Kerr modes with pair creation on two triangles that share a side

The a are boson annihilation operators, with no limit on the numbers n = a†a. Enclose the lowest eigenvalue E₀ of
  (a) H = −8a₁†a₁ − 8a₂†a₂ − 2a₃†a₃ − 8a₄†a₄ + a₁†²a₁² + a₂†²a₂² + 2a₃†²a₃² + a₄†²a₄² − (3a₂ + 3a₃ + 3a₄ + a₁a₂ + 2a₁a₃ + 2a₂a₃ + a₂a₄ + a₃a₄ + h.c.)
  (b) H = 2a₁†²a₁² + a₂†²a₂² + a₃†²a₃² + 2a₄†²a₄² − (2a₁ + 12a₂ + 12a₃ + 2a₄ + 6a₁a₂ + 6a₁a₃ + 2a₂a₃ + 6a₂a₄ + 6a₃a₄ + h.c.)
  (c) H = −2a₁†a₁ − 2a₂†a₂ + 6a₃†a₃ − 2a₄†a₄ + a₁†²a₁² + a₂†²a₂² + a₃†²a₃² + a₄†²a₄² − (12a₂ + 12a₃ + 3a₁a₂ + 3a₁a₃ + 3a₂a₃ + 3a₂a₄ + 3a₃a₄ + h.c.)
  (d) H = 4a₁†a₁ − 2a₂†a₂ − 2a₃†a₃ + 4a₄†a₄ + a₁†²a₁² + 2a₂†²a₂² + 2a₃†²a₃² + a₄†²a₄² − (12a₁ + 3a₂ + 3a₃ + 12a₄ + 3a₁a₂ + 3a₁a₃ + 6a₂a₃ + 3a₂a₄ + 3a₃a₄ + h.c.)

(a) With |A|² = A†A, put each term that changes the n's into a square:
  |a₁ − a₂†|² = 1 + a₁†a₁ + a₂†a₂ − (a₁a₂ + h.c.)
  (1/6)|3a₁ − 4a₃†|² = 8/3 + (3/2)a₁†a₁ + (8/3)a₃†a₃ − (2a₁a₃ + h.c.)
  (1/6)|3a₂ − 4a₃†|² = 8/3 + (3/2)a₂†a₂ + (8/3)a₃†a₃ − (2a₂a₃ + h.c.)
  |a₂ − a₄†|² = 1 + a₂†a₂ + a₄†a₄ − (a₂a₄ + h.c.)
  (1/6)|3a₃ − 2a₄†|² = 2/3 + (3/2)a₃†a₃ + (2/3)a₄†a₄ − (a₃a₄ + h.c.)
  |−3 + a₂|² = 9 + a₂†a₂ − (3a₂ + h.c.)
  (3/2)|−2 + a₃|² = 6 + (3/2)a₃†a₃ − (3a₃ + h.c.)
  (3/10)|−5 + 2a₄|² = 15/2 + (6/5)a₄†a₄ − (3a₄ + h.c.)
Since a†²a² = n(n − 1), what is left is −61/2 and a function of each whole number n:
  n₁(n₁ − 1) − (21/2)n₁ ≥ −33, at n₁ = 6
  n₂(n₂ − 1) − (25/2)n₂ ≥ −91/2, at n₂ = 7
  2n₃(n₃ − 1) − (31/3)n₃ ≥ −19, at n₃ = 3
  n₄(n₄ − 1) − (163/15)n₄ ≥ −176/5, at n₄ = 6
The squares are nonnegative, so adding all this gives E₀ ≥ −816/5 = −163.2.

For an upper bound, take coherent states with α = (2.2, 2.4, 1.6, 2.4), which replace each a and a† by its α. Then ⟨H⟩ = −8·4.84 − 8·5.76 − 2·2.56 − 8·5.76 + 23.4256 + 33.1776 + 2·6.5536 + 33.1776 − 6·2.4 − 6·1.6 − 6·2.4 − 2·5.28 − 4·3.52 − 4·3.84 − 2·5.76 − 2·3.84 = −130.712.

Hence −163.2 ≤ E₀ ≤ −130.712, a gap of 25% of the trial energy's depth below the vacuum (at 0).

(b) Take
  (1/2)|4a₁ − 3a₂†|² = 9/2 + 8a₁†a₁ + (9/2)a₂†a₂ − (6a₁a₂ + h.c.)
  (1/2)|4a₁ − 3a₃†|² = 9/2 + 8a₁†a₁ + (9/2)a₃†a₃ − (6a₁a₃ + h.c.)
  2|a₂ − a₃†|² = 2 + 2a₂†a₂ + 2a₃†a₃ − (2a₂a₃ + h.c.)
  (3/10)|4a₂ − 5a₄†|² = 15/2 + (24/5)a₂†a₂ + (15/2)a₄†a₄ − (6a₂a₄ + h.c.)
  (3/10)|4a₃ − 5a₄†|² = 15/2 + (24/5)a₃†a₃ + (15/2)a₄†a₄ − (6a₃a₄ + h.c.)
  |−2 + a₁|² = 4 + a₁†a₁ − (2a₁ + h.c.)
  4|−3 + a₂|² = 36 + 4a₂†a₂ − (12a₂ + h.c.)
  4|−3 + a₃|² = 36 + 4a₃†a₃ − (12a₃ + h.c.)
  |−2 + a₄|² = 4 + a₄†a₄ − (2a₄ + h.c.)
What is left is −106 and
  2n₁(n₁ − 1) − 17n₁ ≥ −45, at n₁ = 5
  n₂(n₂ − 1) − (153/10)n₂ ≥ −332/5, at n₂ = 8
  n₃(n₃ − 1) − (153/10)n₃ ≥ −332/5, at n₃ = 8
  2n₄(n₄ − 1) − 16n₄ ≥ −40, at n₄ = 4
So E₀ ≥ −1619/5 = −323.8.

For an upper bound, take coherent states with α = (2, 2.8, 2.8, 2). Then ⟨H⟩ = 2·16 + 61.4656 + 61.4656 + 2·16 − 4·2 − 24·2.8 − 24·2.8 − 4·2 − 12·5.6 − 12·5.6 − 4·7.84 − 12·5.6 − 12·5.6 = −263.6288.

Hence −323.8 ≤ E₀ ≤ −263.6288, a gap of 23% of the trial energy's depth below the vacuum (at 0).

(c) Take
  (1/4)|4a₁ − 3a₂†|² = 9/4 + 4a₁†a₁ + (9/4)a₂†a₂ − (3a₁a₂ + h.c.)
  3|a₁ − a₃†|² = 3 + 3a₁†a₁ + 3a₃†a₃ − (3a₁a₃ + h.c.)
  3|a₂ − a₃†|² = 3 + 3a₂†a₂ + 3a₃†a₃ − (3a₂a₃ + h.c.)
  3|a₂ − a₄†|² = 3 + 3a₂†a₂ + 3a₄†a₄ − (3a₂a₄ + h.c.)
  3|a₃ − a₄†|² = 3 + 3a₃†a₃ + 3a₄†a₄ − (3a₃a₄ + h.c.)
  4|−3 + a₂|² = 36 + 4a₂†a₂ − (12a₂ + h.c.)
  6|−2 + a₃|² = 24 + 6a₃†a₃ − (12a₃ + h.c.)
What is left is −297/4 and
  n₁(n₁ − 1) − 9n₁ ≥ −25, at n₁ = 5
  n₂(n₂ − 1) − (57/4)n₂ ≥ −58, at n₂ = 8
  n₃(n₃ − 1) − 9n₃ ≥ −25, at n₃ = 5
  n₄(n₄ − 1) − 8n₄ ≥ −20, at n₄ = 4
So E₀ ≥ −809/4 = −202.25.

For an upper bound, take coherent states with α = (2, 2.5, 2, 2). Then ⟨H⟩ = −2·4 − 2·6.25 + 6·4 − 2·4 + 16 + 39.0625 + 16 + 16 − 24·2.5 − 24·2 − 6·5 − 6·4 − 6·5 − 6·5 − 6·4 = −163.4375.

Hence −202.25 ≤ E₀ ≤ −163.4375, a gap of 24% of the trial energy's depth below the vacuum (at 0).

(d) Take
  3|a₁ − a₂†|² = 3 + 3a₁†a₁ + 3a₂†a₂ − (3a₁a₂ + h.c.)
  3|a₁ − a₃†|² = 3 + 3a₁†a₁ + 3a₃†a₃ − (3a₁a₃ + h.c.)
  6|a₂ − a₃†|² = 6 + 6a₂†a₂ + 6a₃†a₃ − (6a₂a₃ + h.c.)
  3|a₂ − a₄†|² = 3 + 3a₂†a₂ + 3a₄†a₄ − (3a₂a₄ + h.c.)
  3|a₃ − a₄†|² = 3 + 3a₃†a₃ + 3a₄†a₄ − (3a₃a₄ + h.c.)
  6|−2 + a₁|² = 24 + 6a₁†a₁ − (12a₁ + h.c.)
  (3/2)|−2 + a₂|² = 6 + (3/2)a₂†a₂ − (3a₂ + h.c.)
  (3/2)|−2 + a₃|² = 6 + (3/2)a₃†a₃ − (3a₃ + h.c.)
  6|−2 + a₄|² = 24 + 6a₄†a₄ − (12a₄ + h.c.)
What is left is −78 and
  n₁(n₁ − 1) − 8n₁ ≥ −20, at n₁ = 4
  2n₂(n₂ − 1) − (31/2)n₂ ≥ −38, at n₂ = 4
  2n₃(n₃ − 1) − (31/2)n₃ ≥ −38, at n₃ = 4
  n₄(n₄ − 1) − 8n₄ ≥ −20, at n₄ = 4
So E₀ ≥ −194.

For an upper bound, take coherent states with α = (2, 2, 2, 2). Then ⟨H⟩ = 4·4 − 2·4 − 2·4 + 4·4 + 16 + 2·16 + 2·16 + 16 − 24·2 − 6·2 − 6·2 − 24·2 − 6·4 − 6·4 − 12·4 − 6·4 − 6·4 = −152.

Hence −194 ≤ E₀ ≤ −152, a gap of 28% of the trial energy's depth below the vacuum (at 0).